Tangent bounds for a 3D quantum dot with 5 electrons (4 up, 1 down) at coupling 1/4

In the 3D continuum and in oscillator units, 5 electrons (4 up, 1 down) have H = Σ (pᵢ² + rᵢ²)/2 + Σ 1/(4rᵢⱼ), with ten pairs. Bound the lowest energy E.

Final and intermediate bounds are rounded outwards (lower ones down, upper ones up), with their coefficients rounded in the safe direction. Gaps come from the printed bounds.

1. No repulsion. The shells hold 1, 3 up and 1 down, with three quanta in all, so E ≥ 3 + 15/2 = 10.5.

2. One tangent. 1/r is convex in r², so 1/r ≥ 3/(2d) − r²/(2d³) for any d > 0, which leaves a solvable oscillator. The sum of rᵢⱼ² is the particle number times the sum of squared distances from the centre of mass, so only the relative modes soften, to a frequency Ω. Here Ω² = 1 − 1.25/d³ and the constant is 3.75/d. Filling shells, the relative modes give at least 9Ω. At and near the optimized d:
d = 2: Ω = √(1 − 1.25/2³) ≥ 0.9185 and E ≥ 3/2 + 9·0.9185 + 3.75/2 = 11.6415
d = 2.2: Ω = √(1 − 1.25/2.2³) ≥ 0.9394 and E ≥ 3/2 + 9·0.9394 + 3.75/2.2 ≥ 11.6591
d = 2.7: Ω = √(1 − 1.25/2.7³) ≥ 0.9677 and E ≥ 3/2 + 9·0.9677 + 3.75/2.7 ≥ 11.5981

3. A tangent for each kind of pair. Take d = 2 for the four ↑↓ pairs and 2.3 for the six ↑↑ pairs.
The ↑ and ↓ clouds oscillate against each other at √(1 − 1.25/2³) ≥ 0.9185.
Within ↑ there are at least 15/2 quanta with zero-point motion, at √(1 − 1/2.3³ − 0.25/2³) ≥ 0.9415.
E ≥ 3/2 + (3/2)·0.9185 + (15/2)·0.9415 + 1.5/2 + 2.25/2.3 ≥ 11.6672.

4. A determinant. Fill the unit oscillator's orbitals, labelled by Cartesian quanta: (0,0,0) (1,0,0) (0,1,0) (0,0,1) for spin up; (0,0,0) for spin down. The pair distribution follows from the form factors ⟨a|e^(ik·r)|b⟩, quoted without e^(−x/2), where x = k²/2. Each mode contributes the Laguerre polynomial Lₙ(y) on the diagonal, and the squared modulus (m!/n!)y^(n−m)[Lₘ^(n−m)(y)]² between m < n quanta, with y half the square of that component of k. The squared form factors between different orbitals average to x/3 for (0,0,0)(1,0,0), (0,0,0)(0,1,0), (0,0,0)(0,0,1); x²/15 for (1,0,0)(0,1,0), (1,0,0)(0,0,1), (0,1,0)(0,0,1).
Averaged over directions, the square of the diagonal form factors' sum is 25 − 10x + x².
Exchange removes the sum of all squared moduli, 4 + x² (spin up) and 1 (spin down).
Halving the rest, Σ⟨e^(ik·rᵢⱼ)⟩ = (10 − 5x)e^(−x). By Fourier transformation, xʲe^(−x) adds to ⟨rˢ⟩ the Gaussian's value times (−s/2)(1 − s/2)…(j − 1 − s/2).
In Σ⟨1/rᵢⱼ⟩ the powers of x count as 1, 1/2 times √(2/π), which gives (10 − 5/2)·√(2/π) ≤ 5.9842.
No particle can lose a quantum, so the centre of mass is in its ground state, and the relative motion has the oscillator energy 3 + 6 = 9, half of it kinetic.

5. The upper bound. Stretching only the relative coordinates by t gives ⟨H⟩ ≤ 3/2 + 9/(2t²) + 9t²/2 + 1.4961/t. At t = 1.04, E ≤ 11.9663.

Result: 11.6672 ≤ E ≤ 11.9663. Relative to the trial energy's rise above step 1, 1.4663, the gaps are 21.0% (one tangent) and 20.4% (tangents by spin). The trial state's pairs have an rms distance of 1.04·√(5·9/10) ≈ 2.21 and a mean 1/r of 0.575, where step 2's tangent at d = 2.2 credits them with 0.452.

The single tangent and the same determinant at other couplings, with gaps relative to the upper bound's rise above 21/2:
Coupling 0.05: 10.73493 ≤ 3/2 + 9·√(1 − 0.25/2.14³) + 0.75/2.14 ≤ E ≤ 3/2 + (9/2)(1.01² + 1/1.01²) + 0.29921/1.01 ≤ 10.79803, a gap of 21.2%
Coupling 0.15: 11.2002 ≤ 3/2 + 9·√(1 − 0.75/2.16³) + 2.25/2.16 ≤ E ≤ 3/2 + (9/2)(1.025² + 1/1.025²) + 0.89763/1.025 ≤ 11.3868, a gap of 21.0%
Coupling 0.375: 12.2260 ≤ 3/2 + 9·√(1 − 1.875/2.2³) + 5.625/2.2 ≤ E ≤ 3/2 + (9/2)(1.06² + 1/1.06²) + 2.244075/1.06 ≤ 12.6783, a gap of 20.8%
Coupling 0.625: 13.3346 ≤ 3/2 + 9·√(1 − 3.125/2.3³) + 9.375/2.3 ≤ E ≤ 3/2 + (9/2)(1.1² + 1/1.1²) + 3.740125/1.1 ≤ 14.0642, a gap of 20.5%
Coupling 1.25: 15.977 ≤ 3/2 + 9·√(1 − 6.25/2.44³) + 18.75/2.44 ≤ E ≤ 3/2 + (9/2)(1.19² + 1/1.19²) + 7.48025/1.19 ≤ 17.337, a gap of 19.9%

Second case. 5 electrons (4 up, 1 down) have H = Σ (pᵢ² + rᵢ²)/2 + Σ 2/rᵢⱼ, with ten pairs.

1. No repulsion. As in the last case.

2. One tangent. Here Ω² = 1 − 10/d³ and the constant is 30/d. Filling shells, the relative modes give at least 9Ω. At and near the optimized d:
d = 2.3: Ω = √(1 − 10/2.3³) ≥ 0.4220 and E ≥ 3/2 + 9·0.4220 + 30/2.3 ≥ 18.341
d = 2.6: Ω = √(1 − 10/2.6³) ≥ 0.6565 and E ≥ 3/2 + 9·0.6565 + 30/2.6 ≥ 18.946
d = 3.3: Ω = √(1 − 10/3.3³) ≥ 0.8495 and E ≥ 3/2 + 9·0.8495 + 30/3.3 ≥ 18.236

3. A tangent for each kind of pair. Take d = 2.46 for the four ↑↓ pairs and 2.7 for the six ↑↑ pairs.
The ↑ and ↓ clouds oscillate against each other at √(1 − 10/2.46³) ≥ 0.5729.
Within ↑ there are at least 15/2 quanta with zero-point motion, at √(1 − 8/2.7³ − 2/2.46³) ≥ 0.6776.
E ≥ 3/2 + (3/2)·0.5729 + (15/2)·0.6776 + 12/2.46 + 18/2.7 ≥ 18.986.

4. A determinant. As in the last case.

5. The upper bound. Stretching only the relative coordinates by t gives ⟨H⟩ ≤ 3/2 + 9/(2t²) + 9t²/2 + 11.969/t. At t = 1.28, E ≤ 20.971.

Result: 18.986 ≤ E ≤ 20.971. Relative to the trial energy's rise above step 1, 10.471, the gaps are 19.3% (one tangent) and 19.0% (tangents by spin). The trial state's pairs have an rms distance of 1.28·√(5·9/10) ≈ 2.72 and a mean 1/r of 0.468, where step 2's tangent at d = 2.6 credits them with 0.366.

The single tangent and the same determinant at other couplings, with gaps relative to the upper bound's rise above 21/2:
Coupling 0.4: 12.3386 ≤ 3/2 + 9·√(1 − 2/2.23³) + 6/2.23 ≤ E ≤ 3/2 + (9/2)(1.06² + 1/1.06²) + 2.39368/1.06 ≤ 12.8194, a gap of 20.7%
Coupling 1.2: 15.772 ≤ 3/2 + 9·√(1 − 6/2.43³) + 18/2.43 ≤ E ≤ 3/2 + (9/2)(1.18² + 1/1.18²) + 7.18104/1.18 ≤ 17.084, a gap of 19.9%
Coupling 3: 22.636 ≤ 3/2 + 9·√(1 − 15/2.8³) + 45/2.8 ≤ E ≤ 3/2 + (9/2)(1.4² + 1/1.4²) + 17.9526/1.4 ≤ 25.440, a gap of 18.8%
Coupling 5: 29.336 ≤ 3/2 + 9·√(1 − 25/3.16³) + 75/3.16 ≤ E ≤ 3/2 + (9/2)(1.6² + 1/1.6²) + 29.921/1.6 ≤ 33.479, a gap of 18.0%
Coupling 10: 43.65 ≤ 3/2 + 9·√(1 − 50/3.8³) + 150/3.8 ≤ E ≤ 3/2 + (9/2)(1.9² + 1/1.9²) + 59.842/1.9 ≤ 50.49, a gap of 17.1%